Closing an energy window from both sides: 6 electrons in 8 orbitals of lithium acetylide with its Li–C2–C3 angle at 145°

Lithium acetylide (C₂HLi, SMILES [Li]C#C, with its heavy atoms numbered from the left), with its Li–C2–C3 angle set to 145°. It lies in the xy plane. Bond lengths in Å: Li–C2 1.84; C2–C3 1.21. We keep 6 electrons in 8 localized RHF/6-31G orbitals, and freeze the other 10. Filled in the mean field: 1 = σ(C2–C3), 2 = σ(Li–C2), 3 = πz(C2–C3). Empty: 4 = sp(Li), 5 = p(Li), 6 = σ*(Li–C2), 7 = πz*(C2–C3), 8 = σ*(C2–C3).

H = Σ h_pq E_pq + ½ Σ (pq|rs)(E_pq E_rs − δ_qr E_ps), where E_pq = a_p†a_q + b_p†b_q, and a and b annihilate up and down electrons. Our bounds are for this finite model, defined by these rounded integrals, with h_pq = h_qp, (pq|rs) = (qp|rs) = (rs|pq) and all others zero. Repulsion integrals under 10 were replaced by their mean field. All energies are in millihartree.
h11 = −3483, h22 = −2562, h33 = −2472, h44 = −895, h55 = −1067, h66 = −1375, h77 = −2279, h88 = −1888, h12 = −13, h14 = −11, h15 = 50, h16 = 68, h18 = −146, h24 = 76, h25 = −62, h26 = 391, h28 = −56, h37 = −210, h46 = −116, h48 = 10, h56 = −27, h58 = −29, h68 = 41
(11|11) = 761, (11|22) = 414, (11|33) = 522, (11|44) = 139, (11|55) = 188, (11|66) = 266, (11|77) = 536, (11|88) = 709, (22|22) = 591, (22|33) = 376, (22|44) = 178, (22|55) = 216, (22|66) = 334, (22|77) = 434, (22|88) = 455, (33|33) = 454, (33|44) = 139, (33|55) = 178, (33|66) = 252, (33|77) = 472, (33|88) = 513, (44|44) = 268, (44|55) = 203, (44|66) = 170, (44|77) = 142, (44|88) = 143, (55|55) = 213, (55|66) = 193, (55|77) = 183, (55|88) = 191, (66|66) = 244, (66|77) = 273, (66|88) = 282, (77|77) = 520, (77|88) = 554, (88|88) = 714
(12|12) = 18, (13|13) = 75, (17|17) = 31, (18|18) = 133, (23|23) = 28, (26|26) = 61, (27|27) = 49, (28|28) = 33, (37|37) = 134, (38|38) = 29, (45|45) = 30, (56|56) = 25, (67|67) = 10, (78|78) = 47
(11|12) = −52, (11|14) = 11, (11|15) = −26, (11|16) = −15, (11|24) = −15, (11|25) = 18, (11|26) = −75, (11|28) = 48, (11|46) = 11, (11|56) = 14, (11|68) = 10, (22|12) = 22, (22|16) = −17, (22|18) = 73, (22|24) = −21, (22|26) = −122, (22|28) = −53, (22|37) = 122, (22|46) = 22, (22|56) = −10, (22|68) = 23, (33|12) = −17, (33|15) = −12, (33|16) = −10, (33|24) = −12, (33|25) = 13, (33|26) = −60, (33|28) = 27, (33|46) = 10, (33|56) = 11, (44|37) = 18, (55|18) = 10, (55|37) = 19, (55|46) = 12, (66|12) = 10, (66|18) = 32, (66|26) = −41, (66|28) = −20, (66|37) = 51, (66|46) = 14, (77|12) = −10, (77|15) = −13, (77|16) = −15, (77|18) = 10, (77|24) = −15, (77|25) = 14, (77|26) = −85, (77|28) = 19, (77|37) = 16, (77|46) = 12, (88|12) = −40, (88|14) = 10, (88|15) = −23, (88|16) = −17, (88|24) = −17, (88|25) = 17, (88|26) = −93, (88|28) = 32, (88|37) = 11, (88|46) = 13, (88|56) = 10, (88|68) = 15
(12|18) = 28, (12|37) = 31, (13|23) = 14, (13|27) = 34, (13|78) = 54, (17|23) = 18, (17|27) = 14, (17|38) = 29, (18|26) = −31, (18|28) = −28, (18|37) = 100, (23|27) = 34, (23|38) = 13, (23|67) = −12, (26|28) = 17, (26|37) = −40, (26|68) = −13, (27|67) = −17, (27|78) = 25, (28|37) = −28, (45|56) = 17

We want a narrow window on the energy E of the lowest singlet. Is the lower bound or the trial state more at fault? The variational 2-RDM (two-electron reduced density matrix) lower bound, or bootstrap, is a semidefinite program. Its unknowns are the one- and two-body moments (expectation values), and it minimizes ⟨H⟩ under conditions that the true state meets. The moments that it finds, the minimizer, need not be those of any state. They can be taken real, and averaged over spin rotations and the changes of orbitals' signs that leave H unchanged. We start with the sum rules ⟨N⟩ = 6, ⟨E_pq N⟩ = 6⟨E_pq⟩ and ⟨S²⟩ = 0, and with ⟨O†O⟩ ≥ 0 for every O that removes two electrons (the P condition), adds two (Q) or moves one (G). At each step we try further conditions, going on to larger ones, up to a limit, if none gains much. We shortlist them by their results, and from that list keep the cheapest that gains at least two thirds as much as the best. We then try some larger trial states, and take the smallest that would gain more than that condition did. As if full CI were out of reach, we allow at most 999 coefficients.

For orbital 1, say, α1 = a1†a1, β1 = b1†b1, α1′ = 1 − α1, n1 = E11, m1 = 2 − n1, S1 is its spin, and z1, s1 and d1 project on zero, single and double occupation. A configuration lists the number of electrons in each orbital. The upper bound comes from a cheap configuration-interaction (CI) trial state, here CI in the configurations 22200000, 22000020, 12100011, 21100110, 02200002 and 20200200, at −10267.017. Its main configurations, with their weights rounded down, are 22200000 96.6%, 22000020 2.1%, 12100011 0.44%, 21100110 0.36%, 20200200 0.27%, 02200002 0.13%. We start from the minimizer's likeliest configuration, and add others, now and later, in order of their gains in perturbation theory. Numbers are computed in floating point unless they are called proved. Proved bounds are rounded outwards. Unproved energies and gains can be off by 1 in their last digit, as we round them so that they add up. Working uses the printed numbers, an expectation value given without working uses the unrounded moments, and a 0 may be a small number rounded.

Step 1. P, Q and G give −10278.705, which leaves a gap of 11.688. We show a few of the moments, rounded, in units of 10⁻⁴. We mostly pick ones that differ a lot from the trial state's, or that a test below depends on.
moment | meaning | trial state | minimizer
d8 | σ*(C2–C3) doubly occupied | 14 | 31
m2 | holes in σ(Li–C2) | 91 | 239
z2 | σ(Li–C2) empty | 27 | 98
m2n7 | holes in σ(Li–C2) times electrons in πz*(C2–C3) | 37 | 256
S2·S7 | spin correlation of σ(Li–C2) and πz*(C2–C3) | 3 | 23
S7·S8 | spin correlation of πz*(C2–C3) and σ*(C2–C3) | −21 | −33
E72² | a pair from σ(Li–C2) to πz*(C2–C3) | 0 | −1082
Against the trial state, the minimizer changes the terms of H that move no electrons by +14.27. Among the others, it saves most on moving a pair from σ(Li–C2) to πz*(C2–C3) (−5.30), then two electrons from σ(C2–C3) and πz(C2–C3) to πz*(C2–C3) and σ*(C2–C3) (−3.34), then two electrons from σ(Li–C2) and πz(C2–C3) to πz*(C2–C3) and σ*(C2–C3) (−2.98).
With K = n4 + n5 + n6 + n7 + n8 electrons excited, ⟨K(K − 1)⟩/⟨K⟩ would be 1 for double excitations alone. It is 1.00 in the trial state and 1.66 in the minimizer, whose excitations come in larger bunches.

Erdahl's T1 condition is ⟨O†O + OO†⟩ ≥ 0 for any sum O of products of three annihilators. The three-body terms cancel. T2 is like T1, but for products of a creator followed by two annihilators. The negative eigenvalues of the whole T1 matrix, over spin orbitals, add up to −1012 in those units, with most weight on products of the orbitals 178 (7%), 377 (6%), 337 (6%) and 267 (6%). Those of T2 add up to −5620, led by 7†26 (5%), 3†26 (5%), 2†37 (4%) and 2†27 (3%).

To find the numbered tests, we scan thousands of simple inequalities at the minimizer, and pick a few that it breaks, favouring short ones with a large estimated gain.

(1) The spin of σ*(C2–C3) can't pair fully with σ(C2–C3) and πz*(C2–C3) at once. They have spin j ≤ 1, and its product with a spin ½ is at least −(j + 1)/2. So S8·(S1 + S7) ≥ −s8.
⟨s8 + S1·S8 + S7·S8⟩ = 45 + (−26) + (−33) = −14, which is impossible. The trial state gives 0.

(2) W = S2·S6 − 2 S2·S7 vanishes unless σ(Li–C2) has an unpaired electron. If only orbital 6 has one too, W ≥ −¾, and if only 7 has, W ≥ −½. If both have, W is −¼ in the quartet and ¼ ± ½√7 in the doublets. So, rounding down, W ≥ −(9/8) s2.
⟨(9/8) s2 + S2·S6 − 2 S2·S7⟩ = (9/8)(43) + (−31) − 2(23) ≈ −28.6, which is impossible. The trial state gives 7.8. Mixing in 28.6/36.4 ≈ 79% of the trial state would repair it, so alone it can close at most that much of the gap.

T2′ extends T2 by letting each of its two squares add its own single annihilators, on any of the same orbitals, to O. Braces limit O to some orbitals. We can ask that a few orbitals have a positive reduced density matrix, with only the electron numbers and spins that the other orbitals can complete. Its higher moments are new unknowns, shared with any other condition on those orbitals.
A condition's cost is its number of Lagrange multipliers: one for an equation or inequality, and r(r + 1)/2 for each spin block with r rows, which makes 6304 for P, Q and G. Its least eigenvalue is that of its matrix at the current minimizer, in the moments' units, with a row for each distinct product of operators. Its gain is the rise in the bound when we add it and solve again. A density matrix has a row for each allowed state. Higher moments are chosen to make the least eigenvalue as large as possible, even where kept conditions share them.
To search for good orbitals for a type of condition, we estimate the gains of many choices, solve with up to three of the most promising, and list the best. Other candidates may just take the orbitals of a numbered test. In all we solve with 10 conditions, and list 6.
condition | cost | least eigenvalue | gain
(2) alone | 1 | – | 0.061
density matrix of {1,7,8} | 105 | −0.99 | 0.350
T2 on {2,6,7} | 423 | −42 | 0.302
T2′ on {2,3,7} | 606 | −40 | 0.325
T1 on {1,2,3,7,8} | 875 | −24 | 2.077
density matrix of {2,3,7,8} | 902 | −1.1 | 1.212
We keep T1 on {1,2,3,7,8}, and the gap falls to 9.611.

We can also lower the upper bound. The trial state has 8 coefficients, one for each spin-adapted configuration, and we try some with more.
trial state | coefficients | fall in energy
the same CI with 20200020, 21100011, 11200101 and 11200002 added | 14 | 4.062
CI with no singly occupied orbital (DOCI) | 56 | −11.681
CISD (up to two electrons moved from 22200000) | 136 | 5.545
CISDTQ (up to four electrons moved from 22200000) | 901 | 6.834
We move to the same CI with 20200020, 21100011, 11200101 and 11200002 added, at −10271.079, and the gap falls to 5.549.

Step 2.
moment | meaning | trial state | minimizer
n6 | electrons in σ*(Li–C2) | 87 | 186
m2m3 | holes in σ(Li–C2) times holes in πz(C2–C3) | 37 | 192
m2n6 | holes in σ(Li–C2) times electrons in σ*(Li–C2) | 138 | 313
m3n7 | holes in πz(C2–C3) times electrons in πz*(C2–C3) | 909 | 1029
E62² | a pair from σ(Li–C2) to σ*(Li–C2) | −996 | −1438
⟨K(K − 1)⟩/⟨K⟩ is 1.49, against 1.00 in the trial state.

The negative eigenvalues of T1 add up to −624, led by 267 (9%), 236 (6%), 337 (6%) and 336 (5%). Those of T2 add up to −3607, led by 3†26 (5%), 7†26 (4%), 3†27 (4%) and 7†36 (4%).

(3) This tests the amplitude for moving a pair from πz(C2–C3) to σ*(Li–C2) with the T1 operators u = a3b3a7, v = a2b2a7 and w = a6b6a7, writing (u,v) for ⟨u†v + vu†⟩.
(u,u) = ⟨α3β3α7 + α3′β3′α7′⟩ = ⟨½ n7 + z3 − ½ m3n7⟩ = ½(573) + 240 − ½(1029) = 12
(v,v) = ⟨α2β2α7 + α2′β2′α7′⟩ = ⟨½ n7 + z2 − ½ m2n7⟩ = ½(573) + 79 − ½(210) = 260.5
(w,w) = ⟨α6β6α7 + α6′β6′α7′⟩ = ⟨1 − n6 − ½ n7 + d6 + ½ n6n7⟩ = 10000 − 186 − ½(573) + 65 + ½(161) = 9673
(u,v) = ⟨a3†b3†b2a2⟩ = ⟨½ E32²⟩ = ½(85) = 42.5
(u,w) = ⟨a6†b6†b3a3⟩ = ⟨½ E63²⟩ = ½(558) = 279
(v,w) = ⟨a6†b6†b2a2⟩ = ⟨½ E62²⟩ = ½(−1438) = −719
For O = 20u − 6v − w, (O,O) = 400(12) + 36(260.5) + 9673 − 240(42.5) − 40(279) + 12(−719) = −6137, which is impossible. The trial state gives 5562.

(4) This tests the amplitude for moving a pair from σ(Li–C2) to πz*(C2–C3) with the T2 operators u = a7†a2a6, v = b6†a2b7 and w = b2†a6b7.
(u,u) = ⟨α2α6α7′ + α2′α6′α7⟩ = ⟨½ n6 − ¼ m2n6 + ¼ m2n7 − ¼ n6n7 + ⅓ S2·S6 − ⅓ S2·S7 − ⅓ S6·S7⟩ = ½(186) − ¼(313) + ¼(210) − ¼(161) + ⅓(−33) − ⅓(14) − ⅓(−14) = 16
(v,v) = ⟨α2β6′β7 + α2′β6β7′⟩ = ⟨½ n7 + ¼ m2n6 − ¼ m2n7 − ¼ n6n7 + ⅓ S2·S6 − ⅓ S2·S7 − ⅓ S6·S7⟩ = ½(573) + ¼(313) − ¼(210) − ¼(161) + ⅓(−33) − ⅓(14) − ⅓(−14) = 261
(w,w) = ⟨β2′α6β7 + β2α6′β7′⟩ = ⟨1 − ½ m2 − ½ n6 − ½ n7 + ¼ m2n6 + ¼ m2n7 + ¼ n6n7 + ⅓ S2·S6 − ⅓ S2·S7 − ⅓ S6·S7⟩ = 10000 − ½(210) − ½(186) − ½(573) + ¼(313) + ¼(210) + ¼(161) + ⅓(−33) − ⅓(14) − ⅓(−14) = 9675.5
(u,v) = ⟨a7†b7†b6a6⟩ = ⟨½ E76²⟩ = ½(−31) = −15.5
(u,w) = ⟨−a7†b7†b2a2⟩ = ⟨−½ E72²⟩ = −½(−830) = 415
(v,w) = ⟨−a6†b6†b2a2⟩ = ⟨−½ E62²⟩ = −½(−1438) = 719
For O = 18u + 4v − w, (O,O) = 324(16) + 16(261) + 9675.5 + 144(−15.5) − 36(415) − 8(719) = −3888.5, which is impossible. The trial state gives 4336. So alone it can close at most 3888.5/8224.5 ≈ 47% of the gap.

Three sets in braces give the orbitals for each of O's three factors. Doublet or quartet limits O to that spin.
We solve with 16 conditions, and list 9. From a long list like this one we also drop some at random, but never the best of all.
condition | cost | least eigenvalue | gain
(4) alone | 1 | – | 0.041
T2 on {2,3,6} | 423 | −17 | 0.135
T1 on {2,3,6,7,8} | 875 | −34 | 0.668
density matrix of {2,3,7,8} | 902 | −0.71 | 0.611
density matrix of {2,3,6,7} | 902 | −1.2 | 0.800
doublet T2 on {2,3,6,7}†{2,3,7}{2,3,6,7} | 1830 | −45 | 0.578
T1 on {1,2,3,6}{1,2,3,7,8}{2,3,6,7,8} | 2556 | −36 | 1.339
T1 on {1,2,3,6,7,8} | 2695 | −36 | 1.409
T2 on {1,2,3,6,7,8}†{2,3,6,7}{2,3,6,7} | 5322 | −54 | 0.839
We keep T1 on {1,2,3,6}{1,2,3,7,8}{2,3,6,7,8}, and the gap falls to 4.210.

trial state | coefficients | fall in energy
the same CI with 20200002, 02000022, 02200020, 22000002, 21200100, 20000220, 11000121 and 20200101 added | 23 | 2.062
multireference CISD (up to two electrons moved from 22200000 or 22000020) | 228 | 2.410
CI with at most two singly occupied orbitals | 476 | −14.376
CISDTQ (up to four electrons moved from 22200000) | 901 | 2.772
We move to the same CI with 20200002, 02000022, 02200020, 22000002, 21200100, 20000220, 11000121 and 20200101 added, at −10273.141, and the gap falls to 2.148.

Step 3. The unit is now 10⁻⁵.
moment | meaning | trial state | minimizer
d8 | σ*(C2–C3) doubly occupied | 184 | 221
m2 | holes in σ(Li–C2) | 1430 | 1966
n4 | electrons in sp(Li) | 0 | 242
S7·S8 | spin correlation of πz*(C2–C3) and σ*(C2–C3) | −231 | −264
E62² | a pair from σ(Li–C2) to σ*(Li–C2) | −10838 | −12690
Against the trial state, the minimizer changes the terms of H that move no electrons by +5.34. Among the others, it saves most on moving a pair from σ(Li–C2) to σ*(Li–C2) (−1.13), then a pair from πz(C2–C3) to πz*(C2–C3) (−1.06), then two electrons from σ(C2–C3) and πz(C2–C3) to πz*(C2–C3) and σ*(C2–C3) (−0.98).
⟨K(K − 1)⟩/⟨K⟩ is 1.21, against 1.02 in the trial state.

The negative eigenvalues of T1 add up to −1419, led by 135 (8%), 267 (6%), 134 (6%) and 337 (6%). Those of T2 add up to −12293, led by 7†37 (3%), 3†26 (2%), 2†23 (2%) and 8†78 (2%).

(5) This tests the spins and occupations of σ(C2–C3), πz*(C2–C3) and σ*(C2–C3) with the T2 operators u = b8†a7a8, v = b1†a1a7 and w = b4†a4a7.
(u,u) = ⟨α7α8β8′ + α7′α8′β8⟩ = ⟨½ n8 − d8 + ⅔ S7·S8⟩ = ½(967) − 221 + ⅔(−264) = 86.5
(v,v) = ⟨α1β1′α7 + α1′β1α7′⟩ = ⟨½ m1 − z1 + ⅔ S1·S7⟩ = ½(963) − 205 + ⅔(135) = 366.5
(w,w) = ⟨α4β4′α7 + α4′β4α7′⟩ = ⟨½ n4 − d4 + ⅔ S4·S7⟩ = ½(242) − 14 + ⅔(−56) ≈ 70
(u,v) = ⟨a1†b8†b1a8⟩ = ⟨−⅔ S1·S8⟩ = −⅔(−285) = 190
(u,w) = ⟨a4†b8†b4a8⟩ = ⟨−⅔ S4·S8⟩ = −⅔(37) ≈ −24.7
(v,w) = ⟨−a1†b4†b1a4⟩ = ⟨⅔ S1·S4⟩ = ⅔(19) ≈ 12.7
For O = 4u − 2v + w, (O,O) = 16(86.5) + 4(366.5) + 70 − 16(190) + 8(−24.7) − 4(12.7) ≈ −368, which is impossible. The trial state gives 538. So alone it can close at most 368/906 ≈ 41% of the gap.

We solve with 15 conditions, and list 9.
condition | cost | least eigenvalue | gain
(5) alone | 1 | – | 0.013
T2 on {1,4,8}†{7}{1,4,8} | 216 | −19 | 0.015
T1 on {2,7,8}{1,2,3,6,7}{1,2,3,6,8} | 2143 | −13 | 0.063
T1 on {1,2,3,6,7,8} | 2695 | −15 | 0.070
T2′ on {1,2,7,8} | 2928 | −19 | 0.032
T2′ on {1,2,3,7,8} | 10455 | −86 | 0.410
T2′ on {1,2,3,6,7,8}†{1,2,3,7,8}{1,2,3,7,8} | 15033 | −183 | 1.062
all of T1 | 15792 | −80 | 0.336
doublet T2 on {1,2,3,6,7,8}†{1,2,3,5}{1,6,7,8} | 17391 | −52 | 0.231
The last addition has cut the gain of T1 on {1,2,3,6,7,8} from 1.409 to 0.070. We keep T2′ on {1,2,3,6,7,8}†{1,2,3,7,8}{1,2,3,7,8}, and the gap falls to 1.086.

trial state | coefficients | fall in energy
the same CI with 10100211 and 22100010 added | 26 | 0.154
the same CI with 10100211, 22100010, 20100210, 01100112, 21000120, 11000022, 11200020 and 10200021 added | 33 | 0.446
CISDT (up to three electrons moved from 22200000) | 466 | −0.340
CISDTQ (up to four electrons moved from 22200000) | 901 | 0.710
The condition gained more, so the trial state stays.

Step 4. The unit is now 10⁻⁴.
moment | meaning | trial state | minimizer
m2 | holes in σ(Li–C2) | 143 | 173
n6 | electrons in σ*(Li–C2) | 106 | 131
m2n6 | holes in σ(Li–C2) times electrons in σ*(Li–C2) | 167 | 208
E62² | a pair from σ(Li–C2) to σ*(Li–C2) | −1084 | −1205
E62E73 | electrons from σ(Li–C2) to σ*(Li–C2) and from πz(C2–C3) to πz*(C2–C3) | 1183 | 1248

The negative eigenvalues of T1 add up to −21, led by 267 (11%), 236 (8%), 226 (8%) and 118 (7%). Those of T2 add up to −147, led by 6†26 (5%), 3†37 (4%), 6†67 (4%) and 7†37 (4%).

We solve with 7 conditions, and list 6.
condition | cost | least eigenvalue | gain
density matrix of {2,3,6,7} | 902 | −0.04 | 0.011
T2′ on {1,2,3,7,8} | 10455 | 0.02 | 0.000
all of T1 | 15792 | −1.6 | 0.045
doublet T2 on {1,2,3,6,7,8} | 23436 | −2.1 | 0.060
T2′ on {1,2,3,6,7,8} | 30201 | −4.4 | 0.206
T2′ on {1,2,3,4,5,6,7,8}†{1,2,3,6,7,8}{1,2,3,6,7,8} | 53620 | −7.3 | 0.265
We keep T2′ on {1,2,3,6,7,8}, and the gap falls to 0.880.

trial state | coefficients | fall in energy
the same CI with 10100211 and 22100010 added | 26 | 0.154
the same CI with 10100211, 22100010, 20100210 and 01100112 added | 29 | 0.283
the same CI with 10100211, 22100010, 20100210, 01100112, 21000120, 11000022, 11200020 and 10200021 added | 33 | 0.446
multireference CISD (up to two electrons moved from 22200000, 22000020 or 12100011) | 463 | 0.572
We move to the same CI with 10100211, 22100010, 20100210 and 01100112 added, at −10273.424, and the gap falls to 0.597.

Step 5.
moment | meaning | trial state | minimizer
m2 | holes in σ(Li–C2) | 150 | 167
n6 | electrons in σ*(Li–C2) | 114 | 127
m2n6 | holes in σ(Li–C2) times electrons in σ*(Li–C2) | 179 | 202
E62 | an electron from σ(Li–C2) to σ*(Li–C2) | 325 | 389
E62² | a pair from σ(Li–C2) to σ*(Li–C2) | −1124 | −1187
Against the trial state, the minimizer changes the terms of H that move no electrons by +1.61. Among the others, it saves most on moving a pair from σ(Li–C2) to σ*(Li–C2) (−0.38), then an electron from σ(Li–C2) to σ*(Li–C2) (−0.26), then a pair from πz(C2–C3) to πz*(C2–C3) (−0.24).

The negative eigenvalues of T1 add up to −3, led by 118 (21%), 226 (15%), 135 (10%) and 138 (7%). Those of T2 add up to −19, led by 6†26 (6%), 7†18 (6%), 3†37 (3%) and 4†26 (3%).

condition | cost | least eigenvalue | gain
T2 on {1,2,5,6,8} | 9150 | −0.04 | 0.000
all of T1 | 15792 | −0.61 | 0.007
T2′ on {1,2,5,6,7,8} | 30201 | −0.33 | 0.003
T2′ on {1,2,3,4,5,6,7,8}†{1,2,3,6,7,8}{1,2,3,6,7,8} | 53620 | −1.4 | 0.059
We keep T2′ on {1,2,3,4,5,6,7,8}†{1,2,3,6,7,8}{1,2,3,6,7,8}, and the gap falls to 0.538.

trial state | coefficients | fall in energy
the same CI with 21000120, 11000022, 10200021 and 11200020 added | 33 | 0.163
the same CI with 21000120, 11000022, 10200021, 11200020, 20210100, 20000121, 00200202 and 11200200 added | 37 | 0.260
multireference CISD (up to two electrons moved from 22200000, 22000020 or 12100011) | 463 | 0.289
CISDTQ (up to four electrons moved from 22200000) | 901 | 0.427
We move to the same CI with 21000120, 11000022, 10200021 and 11200020 added, at −10273.587, and the gap falls to 0.375.

We stop here, as the conditions' gains have become small next to their total so far.

These five additions cost 102285. Leaving out each addition in turn would lose 0.000, 0.000, 0.000, 0.000 and 0.059. So T2′ on {1,2,3,6,7,8}, for one, could now be dropped. For comparison, with the last trial state, P, Q and G would leave 1.366 with all of T1 at a cost of 15792, or 0.357 with all of T2′ at a cost of 164856.

For the conditions that we kept, the Lagrange multipliers write H as a constant plus terms with nonnegative expectation values (a sum-of-squares certificate, too long to print). Rounding them and the trial state, checking in exact arithmetic and rounding the result outwards proves −10273.963 ≤ E ≤ −10273.586.
Evaluating the certificate in the trial state shows where the remaining gap is, rounded so as to add up: 0.008 in P, 0.003 in Q, 0.080 in G and 0.284 in T2′ on {1,2,3,4,5,6,7,8}†{1,2,3,6,7,8}{1,2,3,6,7,8}. The other conditions have under 0.001 each. Full CI, which is affordable here, gives −10273.859, so 0.272 of the gap is the trial state's own error.